Sturmian bounds for Li₅H₅¹⁹⁺ as a pentagonal prism

Nuclei 1–5 (charge 1) are at height z = 0.3, 0.51 from the z axis, at azimuths 0°, 72°, …, 288°; nuclei 6–10 (charge 3) are at height z = −0.3, 0.51 from the z axis, at azimuths 0°, 72°, …, 288°. They are held fixed. An electron in ℝ³, at distances r₁, …, r₁₀ from them, has H = −½Δ − 1/r₁ − … − 1/r₅ − 3/r₆ − … − 3/r₁₀ in atomic units. We enclose its ground energy E.

Bounds are rounded outwards (lower ones down, upper ones up), and the ratios Mv/v up for E's lower bound and down for its upper one. Gaps and percentages of −E come from the printed bounds.

The point group C₅v makes the sites within {1–5} and {6–10} equivalent. The table gives the distances Rᵢⱼ, the potential of the other charges Zⱼ, and ⟨H⟩ (rounded up) in each nucleus's own 1s orbital. Distances, overlaps and matrices are shown rounded, but used unrounded.
site | to 1–5 | to 6–10 | Σ Zⱼ/Rᵢⱼ | 1s energy
1 | 0.5995 (×2), 0.970 (×2) | 0.6, 0.848 (×2), 1.14 (×2) | 22.7 | −15.0
6 | 0.6, 0.848 (×2), 1.14 (×2) | 0.5995 (×2), 0.970 (×2) | 22.0 | −25.4
Site 6 gives E ≤ −25.4, and merging all 20 units of charge gives E ≥ −200.

In the inner product of −½Δ + k²/2, k/rᵢ = Σₙ Pᵢₙ/n, where Pᵢₙ projects on the n² Sturmians of shell n about site i (hydrogen orbitals, all with exponent k). So H ≥ −k²/2 exactly when K = Σ ZᵢPᵢₙ/n is at most k (Birman–Schwinger). Past shell N, replacing 1/n by 1/(N+1) raises K and gives a lower bound on E, while replacing it by 0 gives an upper bound. As Σₙ Pᵢₙ = 1, either leaves a finite matrix.

For N = 1, K ≤ 10 + ½Σ ZᵢPᵢ₁, and that sum's nonzero eigenvalues are those of Mᵢⱼ = S(Rᵢⱼ)Zⱼ, with the overlap S(R) = (1+kR)e^(−kR). For a positive v, the top one lies between the least and greatest (Mv)ᵢ/vᵢ (Collatz–Wielandt). At k = 11.7, S(0.5995) = 0.0072, S(0.6) = 0.0072, S(0.848) = 0.00054 and the rest are under 0.0005. With v = 1 the greatest ratio is 3.053. So K ≤ 10 + 3.053/2 ≤ 11.7, and E ≥ −68.445.
For the upper bound, K ≥ Σ ZᵢPᵢ₁. At k = 4.7, S(0.5995) = 0.228, S(0.6) = 0.228, S(0.848) = 0.093, S(0.970) = 0.058 and S(1.14) = 0.030. With v = 1 on {6–10} alone the least ratio is 4.717. So K reaches 4.717 ≥ 4.7, and E ≤ −11.045.

More shells, with k tuned, give these bounds in interval arithmetic. Only functions invariant under C₅v are needed, as the ground state is positive.
N | functions | tail 20/(N+1) | lower | upper | gap/(−E) | time
1 | 2 | 10 | −66.5 | −11.5 | 183% | 40 ms
2 | 8 | 20/3 | −39.3 | −18.1 | 70% | 40 ms
3 | 20 | 5 | −32.1 | −24.3 | 26% | 30 ms
4 | 40 | 4 | −30.7 | −28.2 | 8.3% | 30 ms
6 | 112 | 20/7 | −30.25 | −29.90 | 1.2% | 40 ms
8 | 240 | 20/9 | −30.18 | −30.03 | 0.50% | 0.1 s
12 | 728 | 20/13 | −30.136 | −30.091 | 0.15% | 0.7 s
16 | 1632 | 20/17 | −30.128 | −30.108 | 0.066% | 4.1 s
17 | 1938 | 10/9 | −30.127 | −30.110 | 0.056% | 7.5 s
From N = 8 to 17 the gap falls like N^−2.9. The upper bound passes site 6's −25.4 by N = 4. An uncertified Ritz calculation in 511 Gaussians gives −30.120.

A cut only misprices the weight beyond it. Here, uncertified, are the N = 17 trial state's weights ⟨Pᵢₙ⟩ in percent, the Gaussians' ⟨1/rᵢ⟩ = −∂E/∂Zᵢ, and the same derivative of the N = 2 lower bound.
site | n=1 | 2 | 3 | 4 | 5 | 6 | n>6 | ⟨1/rᵢ⟩ | at N=2
1 | 1.4 | 9.3 | 26.4 | 33.7 | 19.0 | 5.5 | 4.7 | 1.31 | 2.66
6 | 13.0 | 23.6 | 29.6 | 21.5 | 8.1 | 2.0 | 2.2 | 1.94 | 3.78
So ⟨−½Δ⟩ ≈ −30.12 + 5×1.31 + 15×1.94 ≈ 5.5. Cutting only some sites from 12 shells to 2 drops the lower bound from −30.14 to −34.27 for {6–10} (14% of −E) and −32.13 for {1–5} (6.6%).

Taking one nucleus away, with the others fixed, releases its repulsion less the rise in E:
removed | N | new E | repulsion lost | net energy released
1 | 8 | [−28.91, −28.76] | [22.731, 22.732] | [21.36, 21.54]
6 | 8 | [−25.55, −25.41] | [65.912, 65.913] | [61.19, 61.36]
Losing nucleus 6 provably releases most among these.